Two-sided bounds on the ionization energies of PH₂Cl

PH₂Cl has the mirror plane yz, with z pointing from P to Cl and the PH₂ bisector tilted by ω from −z towards +y. It has P–H = 1.43 Å, P–Cl = 2.10 Å, ∠HPH = 92° and ω = 80°. Ĥ is the Coulomb Hamiltonian of 12 electrons (22 more are frozen) in 9 orbitals: 10a′² 3a″² 11a′² 12a′² 4a″² 13a′² of Hartree–Fock (RHF) in cc-pVDZ, and the 3 virtual combinations closest to the STO-3G space. Its rounded integrals define a finite-basis problem, not the continuum one. Energies are in eV, with totals counted from E(RHF) = −801.414 Eh. The Fock levels are 10a′ −22.93 (56% on P), 3a″ −15.32 (46% on H), 11a′ −14.85 (56% on Cl), 12a′ −13.26 (78% on Cl), 4a″ −12.22 (84% on Cl), 13a′ −10.59 (58% on P), 14a′ 5.97 (69% on P), 5a″ 9.75 (58% on P) and 15a′ 12.40 (51% on P). Percentages are uncertified weights of orbitals on sets of like atoms and, below, of vectors in excitations i → a of the RHF determinant (only the largest are listed).

ψ is the lowest of 1292 ¹A′ states (in Cs). Bound the vertical ionization energies I₁ ≤ I₂ ≤ …, counted within each symmetry, to ²A′ and ²A″ states of PH₂Cl⁺ in the same orbitals, with trial spaces of up to n + 1 holes and n particles (1h, 2h1p, …) and sharp floors under higher levels. Bounds are rounded outwards. Widths are taken from the printed bounds; other table entries, intermediate steps and diagnostics use unrounded values.

As exceptions, the intervals for I + ε and comparisons between bounds come from the printed numbers. In the tables, the Ritz value θ₁ is an upper bound, and so is rounded up.

A converged Temple bound fixes ψ's energy at −1.2369. Counted from there, Ritz values θ_j are upper bounds on I_j. Let W be the Gram matrix of their residuals, with W₁₁ = σ₁². Let β_m be level m + 1, rounded down after an untimed diagonalization and proved by a Cholesky factorization, so that I_(m+1) ≥ β_m. If θ_m < β_m, the eigenvalues of the m×m matrix θ_j δ_jk − W_jk/√((β_m − θ_j)(β_m − θ_k)) are lower bounds on I₁ to I_m (Lehmann; Temple for m = 1).

²A′ has 3048 states, beginning with 93% 13a′ hole, 89% 12a′ hole, 89% 11a′ hole and 69% 13a′² → 14a′, and β₁ = 12.41, β₂ = 14.22 and β₃ = 16.56. The bare 13a′ hole has θ = 10.587 + 1.237, and 34% of its variance is from 2h1p terms; its largest part is 8.7% 11a′ 12a′ → 14a′. At 3h2p, θ₁ = 9.966, θ₂ = 12.507, W₁₁ = 3.836, W₂₂ = 4.874 and |W₁₂| = 0.06793. Temple gives I₁ ≥ 9.966 − 3.836/(12.41 − 9.966) ≈ 8.39. For m = 2 the diagonal is 9.966 − 3.836/4.254 = 9.06 and 12.507 − 4.874/1.713 = 9.66, and the coupling 0.06793/√(4.254×1.713) = 0.0252, so I₁ ≥ 9.06 and I₂ ≥ 9.66.
space | size | ms | θ₁ | σ₁ | I₁ ≥ (m = 1) | I₁ ≥ (m = 2) | I₁ ≥ (m = 3) | I₂ without β₁ | I₃ without β₂
1h | 4 | 59 | 11.83 | 7.44 | −82.49 | – | −84.04 | [−12.00, 14.50] | [0.15, 16.09]
2h1p | 60 | 55 | 10.90 | 5.83 | −11.64 | −33.23 | −8.51 | [1.96, 13.46] | [4.91, 15.20]
3h2p | 408 | 72 | 9.97 | 1.96 | 8.39 | 9.06 | 9.38 | [11.26, 12.51] | [12.77, 14.30]
4h3p | 1312 | 930 | 9.92 | 1.10 | 9.43 | 9.63 | 9.73 | [12.11, 12.43] | [13.77, 14.24]
5h4p | 2388 | 5200 | 9.8976 | 0.220 | 9.8782 | 9.8863 | 9.8902 | [12.391, 12.412] | [14.203, 14.223]
6h5p | 2940 | 10000 | 9.8971 | 0.0852 | 9.8942 | 9.8954 | 9.8959 | [12.4082, 12.4102] | [14.2194, 14.2219]
At 3h2p, m = 3 is 2.7 times as tight as Temple.

²A″ has 3000 states, beginning with 92% 4a″ hole, 88% 3a″ hole, 77% 4a″ 13a′ → 14a′ and 79% 4a″ 13a′ → 14a′, and β₁ = 14.47, β₂ = 17.04 and β₃ = 18.44. The bare 4a″ hole has θ = 12.224 + 1.237, and 29% of its variance is from 2h1p terms; its largest part is 6.9% 3a″² 4a″ → 5a″². At 3h2p, Temple gives I₁ ≥ 11.582 − 2.072²/(14.47 − 11.582) ≈ 10.09.
space | size | ms | θ₁ | σ₁ | I₁ ≥ (m = 1) | I₁ ≥ (m = 2) | I₁ ≥ (m = 3) | I₂ without β₁
1h | 2 | 22 | 13.47 | 7.44 | −41.36 | −81.61 | – | [−1.91, 16.56]
2h1p | 54 | 35 | 12.53 | 5.96 | −5.76 | −3.74 | −169 | [5.04, 15.43]
3h2p | 396 | 48 | 11.59 | 2.07 | 10.09 | 10.77 | −17.43 | [13.00, 14.56]
4h3p | 1292 | 350 | 11.52 | 1.11 | 11.10 | 11.29 | 11.34 | [14.24, 14.50]
5h4p | 2358 | 4200 | 11.5013 | 0.261 | 11.4782 | 11.4889 | 11.4913 | [14.464, 14.476]
6h5p | 2898 | 7500 | 11.5005 | 0.0849 | 11.4980 | 11.4991 | 11.4994 | [14.4745, 14.4755]
At 4h3p, m = 3 is 2.3 times as tight as Temple. At 3h2p, m = 3 is 19 times looser than Temple.

The best bounds, including those from β, compare with Koopmans' theorem (ε is the Fock level, as rounded) as follows, for the distinct tabulated levels enclosed to within 2 eV:
state | largest part | I | width/I | Koopmans' −ε | I + ε
1 ²A′ | 93% 13a′ hole | [9.8959, 9.8971] | 0.012% | 10.59 | [−0.6941, −0.6929]
1 ²A″ | 92% 4a″ hole | [11.4994, 11.5005] | 0.0096% | 12.22 | [−0.7206, −0.7195]
2 ²A′ | 89% 12a′ hole | [12.41, 12.4102] | 0.0016% | 13.26 | [−0.8500, −0.8498]
3 ²A′ | 89% 11a′ hole | [14.22, 14.2219] | 0.013% | 14.85 | [−0.6300, −0.6281]
2 ²A″ | 88% 3a″ hole | [14.4745, 14.4755] | 0.0069% | 15.32 | [−0.8455, −0.8445]